Two qubits with Heisenberg exchange, and one mode with anisotropic coupling

With Pauli matrices X, Y, Z and an untruncated oscillator a, in units of a's quantum,
H = 0.5Z₁ + Z₂ + 0.5(X₁X₂ + Y₁Y₂ + Z₁Z₂) + a†a + [(0.6(X₁ + X₂) − 0.3i(Y₁ + Y₂))a† + h.c.].
Bound the ground energy E from below, by sums of squares and by constraints on the ground state's moments.

Bounds are rounded outwards (lower ones down, upper ones up). Gaps and percentages come from the printed numbers, unless stated otherwise.

H is real and commutes with Z₁Z₂(−1)^(a†a). A Ritz state with up to 10 quanta gives E ≤ −1.7376579, which is S ≈ 0.120 below the uncoupled level at −1.618. Dropping the square A†A with A = 0.6(X₁ + X₂) − 0.3i(Y₁ + Y₂) + a leaves −0.9 + 0.14Z₁ + 0.64Z₂ − 0.22X₁X₂ + 0.32Y₁Y₂ + 0.5Z₁Z₂, so E ≥ −1.9100, a gap of 1.4 S.

Any other squares A†A may be dropped too, if what remains acts on the qubits alone. Letting A combine a, a† and qubit operators of the same symmetry gives −1.7460, closing 95% of that gap. Further terms in A, the best pair first, with the runners-up in brackets:
Z₁a and Z₁a†: −1.7400, 99% closed (in their place, the pair with Z₂a would reach about −1.7414 and that with X₁X₂a −1.7424).
Z₂a and Z₂a†: −1.73807, 99.8% closed (in their place, the pair with Z₁Z₂a would reach about −1.73807 and that with X₁X₂a −1.73883).

Pruned and rounded, such a certificate is H = R + Σ Qᵢⱼvᵢ†vⱼ, with Q positive semidefinite and given by its lower triangle:
v = (X₁, iY₁, X₂, Z₁X₂, iZ₁Y₂, a, a†, Z₁a, Z₁a†),
Q = [0.218; −0.012, 0.322; 0.06, 0.037, 0.038; −0.127, 0.311, 0.024, 0.392; 0.129, −0.204, −0.02, −0.304, 0.264; 0.111, −0.033, 0.071, −0.035, 0.014, 0.242; 0.044, 0.044, 0.008, 0.005, 0.014, −0.022, 0.026; −0.187, 0.381, 0.006, 0.471, −0.336, −0.017, −0.007, 0.702; 0.036, 0.064, 0.024, 0.05, −0.036, 0.007, 0.017, 0.022, 0.03].
Expanding reproduces H's terms with oscillators, here up to adjoints:
X₁a: 0.111 + 0.044 + 0.381 + 0.064 = 0.6
iY₁a: 0.187 + 0.036 + 0.033 + 0.044 = 0.3
X₂a: 0.071 + 0.008 + 0.471 + 0.05 = 0.6
iY₂a: 0.336 − 0.036 = 0.3
a†a: 0.242 + 0.026 + 0.702 + 0.03 = 1
Z₁X₂a: 0.006 + 0.024 − 0.035 + 0.005 = 0
iZ₁Y₂a: −0.014 + 0.014 = 0
a²: −0.022 + 0.022 = 0
Z₁a²: 0.007 − 0.007 = 0
Z₁a†a: −2·0.017 + 2·0.017 = 0
What remains is R = −1.29 + 0.394Z₁ + 0.392Z₂ − 0.242(X₁X₂ − Y₁Y₂) + 0.46Z₁Z₂, whose lowest eigenvalue gives E ≥ −1.754. This short version closes 91% of the first gap.

Allowing every A that is linear in the oscillator is the same as minimizing ⟨H⟩ over moments of degree 2 with all ⟨A†A⟩ ≥ 0, and gives −1.73801. An eigenstate also has ⟨[H, O]⟩ = 0, which that optimum violates. Of the most violated cases, these four gain most, with shares from unrounded bounds:
[H, X₂a] = −0.6 − 0.3Z₂ − 0.6X₁X₂ + 0.3iY₁X₂ − X₂a + 2iY₂a − i(Y₁Z₂a − Z₁Y₂a) + 0.6(Z₂a² − Z₂a†a) has the mean 0.0029. Imposed alone, it closes under 1% of what is left.
[H, Z₁X₂a] = −0.6Z₁ + 0.3(X₁X₂ − Z₁Z₂) − 0.6iY₁X₂ − i(Y₁a − Y₂a) − Z₁X₂a + 2iZ₁Y₂a − 0.6(X₁X₂a² − X₁X₂a†a − Z₁Z₂a² + Z₁Z₂a†a) − 1.2i(Y₁X₂a² + Y₁X₂a†a) has the mean −0.0026. Imposed alone, it closes under 1% of what is left.
[H, X₁a] = −0.6 − 0.3Z₁ − 0.6X₁X₂ + 0.3iX₁Y₂ − X₁a + iY₁a + i(Y₁Z₂a − Z₁Y₂a) + 0.6(Z₁a² − Z₁a†a) has the mean −0.0021. Imposed alone, it closes under 1% of what is left.
[H, X₁Z₂a] = −0.6Z₂ + 0.3(X₁X₂ − Z₁Z₂) − 0.6iX₁Y₂ + i(Y₁a − Y₂a) − X₁Z₂a + iY₁Z₂a − 0.6(X₁X₂a² − X₁X₂a†a − Z₁Z₂a² + Z₁Z₂a†a) − 1.2i(X₁Y₂a² + X₁Y₂a†a) has the mean −0.0016. Imposed alone, it closes under 1% of what is left.
A ground state has ⟨O†[H, O]⟩ ≥ 0 as well, since O cannot lower its energy. One case limits the fourth moment:
O = a²: ⟨1.2(X₁a†²a + X₂a†²a) − 0.6i(Y₁a†²a + Y₂a†²a) + 2a†²a²⟩ ≤ 0.

In the table O runs over the products whose commutator fits the degree, and ⟨Oᵢ†[H, Oⱼ]⟩ is a positive matrix.
constraints | moments | lower bound | gap/S | time
degree 2: squares | 27 | −1.73801 | 0.0029 | 10 ms
and [H, O] | 27 | −1.73779 | 0.0011 | 20 ms
and O†[H, O] | 27 | −1.73776 | 8.5e-4 | 40 ms
degree 4: squares alone | 65 | −1.73801 | 0.0029 | 40 ms
and O†[H, O] for O = a² | 65 | −1.737677 | 1.6e-4 | 30 ms
and [H, O] | 65 | −1.737669 | 9.3e-5 | 40 ms
and O†[H, O] | 65 | −1.7376601* | 1.8e-5 | 0.1 s
*Proved, but the solver was too inaccurate to tell whether these constraints give more.
Squares of degree 4 alone gain nothing, as their quartic terms cannot cancel. The solver's residuals are bounded with the ground state's ‖aᵏψ‖ ≤ 1.8ᵏ, which follows from taking those powers for O. Maximizing ⟨H⟩ under the last row's constraints gives E ≤ −1.7376562 with no trial state.

With ⟨H⟩ held below the Ritz bound, the sixth row encloses these moments of the equal mixture of ground states:
moment | first row's optimum (uncertified) | proved
⟨Z₁⟩ | 0.551 | [0.5511, 0.5513]
⟨Z₂⟩ | −0.779 | [−0.7796, −0.7795]
⟨X₁X₂⟩ | −0.446 | [−0.4488, −0.4485]
⟨Y₁Y₂⟩ | −0.579 | [−0.5798, −0.5796]
⟨Z₁Z₂⟩ | −0.735 | [−0.7368, −0.7366]
⟨X₁a⟩ | −0.366 | [−0.3644, −0.3643]
⟨iY₁a⟩ | −0.285 | [−0.2845, −0.2843]
⟨X₂a⟩ | −0.055 | [−0.0504, −0.0502]
⟨iY₂a⟩ | 0.200 | [0.1987, 0.1989]